NH⁷⁺ at a bond length of 1, 5fδ state: a lower bound for an excited state, by cutting at its nodes

An electron moves around two fixed nuclei on the z axis: A, of charge 7, at z = −0.5, and B, of charge 1, at z = 0.5. Its distances are a from A and b from B. In atomic units, without the constant Coulomb energy between A and B,
  H = −∇²/2 + V, with V = −7/a − 1/b.
Use the prolate spheroidal coordinates λ = a + b and μ = a − b, and let p = λ² − μ², so that λ ≥ 1, −1 ≤ μ ≤ 1 and V = 12μ/p − 16λ/p. The eigenfunctions with angular momentum 2 about the axis can be taken to be (x + iy)² times a function of λ times a function of μ. E is the energy of the one with one node in λ and one node in μ, named here by its united-atom limit. Numerically, E ≈ −1.27591 (computed). The task is to prove E ≥ −1.278 without a basis set.

With the factor (x + iy)² taken out, 0.5p(H + 1.278) acts as the sum of
  L = −(λ² − 1)∂²/∂λ² − 6λ∂/∂λ + 0.639λ² − 8λ and
  M = −(1 − μ²)∂²/∂μ² + 6μ∂/∂μ + 6μ − 0.639μ².
Let F be L's eigenvalue with one node, and G be M's with one node. If −1.278 is replaced by a higher energy, F + G falls, because p > 0, and it vanishes at E. So the claim is that F + G ≥ 0. Numerically F ≈ −5.7378 and G ≈ 5.7685, so the two lower bounds can afford to lose 0.0307 between them.

To bound an eigenvalue with n nodes, cut the range at any n points. Vanishing there is n conditions, so by the min–max principle the eigenvalue is at least the lowest of the pieces' own lowest eigenvalues, for functions that vanish at the cuts. Nothing is lost if the cuts are at the true nodes. By Barta's inequality, a piece's lowest eigenvalue is at least the infimum of w = Lφ/φ, or Mφ/φ, for any smooth φ that is positive inside it. Take φ to be exp(−S) times a factor that vanishes at the cuts, with separate coefficients in S on each piece. Each round works on one variable, and first tries moving its cuts, if any are free to move. If there are none, or that wins back too little of the loss, it adds a term instead. The terms to try are drawn at random from a short list, with some constants sized from the computed mean of λ on its outermost piece. They are judged by the total over the pieces, since moving the cuts can share out a gain. Optimized values are only computed. The losses come from the printed numbers, as does the final percentage, which is rounded up.

A hydrogen-like 5f orbital with this energy has its radial node at r ≈ 2.50. At that distance from the axis in the midplane, λ = √(1 + 4r²), so first cut at λ = 5.1.
On 1 ≤ λ ≤ 5.1, with φ = (5.1 − λ) exp(−αλ),
  w = −α²(λ² − 1) + (6α − 8)λ + 0.639λ² − 2α(λ² − 1)/(5.1 − λ) + 6λ/(5.1 − λ).
The best choice is α ≈ 0.505, for which inf w ≈ −6.52.
On λ ≥ 5.1, with φ = (λ − 5.1) exp(−αλ),
  w = −α²(λ² − 1) + (6α − 8)λ + 0.639λ² + 2α(λ² − 1)/(λ − 5.1) − 6λ/(λ − 5.1).
The best choice is α ≈ 0.681, for which inf w ≈ −6.62.

First cut μ at the node of the united atom's spherical harmonic, μ = 0.
On −1 ≤ μ ≤ 0, with φ = −μ exp(−αμ),
  w = 2α(1 − μ²)/μ + 6 − α²(1 − μ²) + (6 − 6α)μ − 0.639μ².
The best choice is α ≈ 0.000, for which inf w ≈ −0.6.
On 0 ≤ μ ≤ 1, with φ = μ exp(−αμ),
  w = 2α(1 − μ²)/μ + 6 − α²(1 − μ²) + (6 − 6α)μ − 0.639μ².
The best choice is α ≈ 0.322, for which inf w ≈ 8.8.

Round 1. The bounds lose 0.88 on F and 6.4 on G, so work on G. The lowest piece is −1 ≤ μ ≤ 0. A piece's level rises as it shrinks, so adjust the cut numerically, towards equal bounds. Rounded, the new cut is at μ = −0.236, and inf w on the pieces is 5.713 and 5.717.

Round 2. The bounds lose 0.88 on F and 0.056 on G, so work on F. An attempt to move the cut gains little. The piece whose bound is furthest below its own computed level is λ ≥ 5.1, where the best S is about 0.68λ, for which w is 4.10, −6.07, −5.76, 12.80 and 113.95 at λ = 5.4, 7, 10.1, 18 and 33.5. Try another term in S:
  term | inf w on each piece
  λ² | −6.061, −6.617
  1/(1 + λ) | −5.877, −5.861
  λ³ | −6.172, −6.617
On the unbounded piece, λ² or λ³ would send w to −∞, so neither is ever used there, and the last entry in such a row is just the old bound.
Keep 1/(1 + λ), which has the highest total, so that S = αλ + β/(1 + λ).

Round 3. The bounds lose 0.14 on F and 0.056 on G, so work on F. An attempt to move the cut gains little. The piece whose bound is furthest below its own computed level is λ ≥ 5.1, where the best S is about 0.7341λ + 4.55/(1 + λ), for which w is −5.37, −5.70, −5.74, 1.00 and 48.77 at λ = 5.4, 7, 10.1, 18 and 33.5. Try another term in S:
  term | inf w on each piece
  ln(λ) | −5.8425, −5.6877
  1/(10 + λ) | −5.7662, −5.6874
  ln(10 + λ) | −5.7716, −5.7401
  λ² | −5.7833, −5.8611
Keep 1/(10 + λ), which has the highest total, so that S = αλ + β/(1 + λ) + γ/(10 + λ).

Round 4. The bounds lose 0.028 on F and 0.056 on G, so work on G. An attempt to move the cut gains little. The piece whose bound is furthest below its own computed level is −0.236 ≤ μ ≤ 1, where the best S is about 0.74976μ, for which w is 5.788, 5.791, 5.780, 5.755 and 5.731 at μ = −0.2, 0.1, 0.4, 0.7 and 0.9. Try another term in S:
  term | inf w on each piece
  μ⁴ | 5.7485, 5.7653
  ln(2 + μ) | 5.7516, 5.7734
  μ⁶ | 5.7440, 5.7565
  μ³ | 5.7510, 5.7674
Keep ln(2 + μ), which has the highest total, so that S = αμ + β ln(2 + μ).

Round 5. The bounds lose 0.028 on F and 0.017 on G, so work on F. The lowest piece is 1 ≤ λ ≤ 5.1. A piece's level rises as it shrinks, so adjust the cut numerically, towards equal bounds. Rounded, the new cut is at λ = 5.0897, and inf w on the pieces is −5.7397 and −5.7397.

The bounds are now about −5.7397 and 5.7516, whose sum is safely positive. So it is enough to prove F ≥ −5.746 and G ≥ 5.746. On each piece, try subsets of the terms, and keep the fewest that leave room for rounding. Round their coefficients one at a time, optimizing the rest again. With these rounded coefficients, each piece's inequality is one for a polynomial on an interval, and is proved by Bernstein subdivision:
  1 ≤ λ ≤ 5.0897: φ = (5.0897 − λ) exp(−S) with S = 0.793λ + 2.13/(1 + λ) + 28/(10 + λ) gives w ≥ −5.746
  λ ≥ 5.0897: φ = (λ − 5.0897) exp(−S) with S = 0.7809λ + 2.3/(1 + λ) + 24/(10 + λ) gives w ≥ −5.746
  −1 ≤ μ ≤ −0.236: φ = (−0.236 − μ) exp(−S) with S = 0.738μ + 0.02 ln(2 + μ) gives w ≥ 5.746
  −0.236 ≤ μ ≤ 1: φ = (0.236 + μ) exp(−S) with S = 0.72μ + 0.06 ln(2 + μ) gives w ≥ 5.746
Hence F + G ≥ 0, and E ≥ −1.278, which is within 0.17% of the computed E.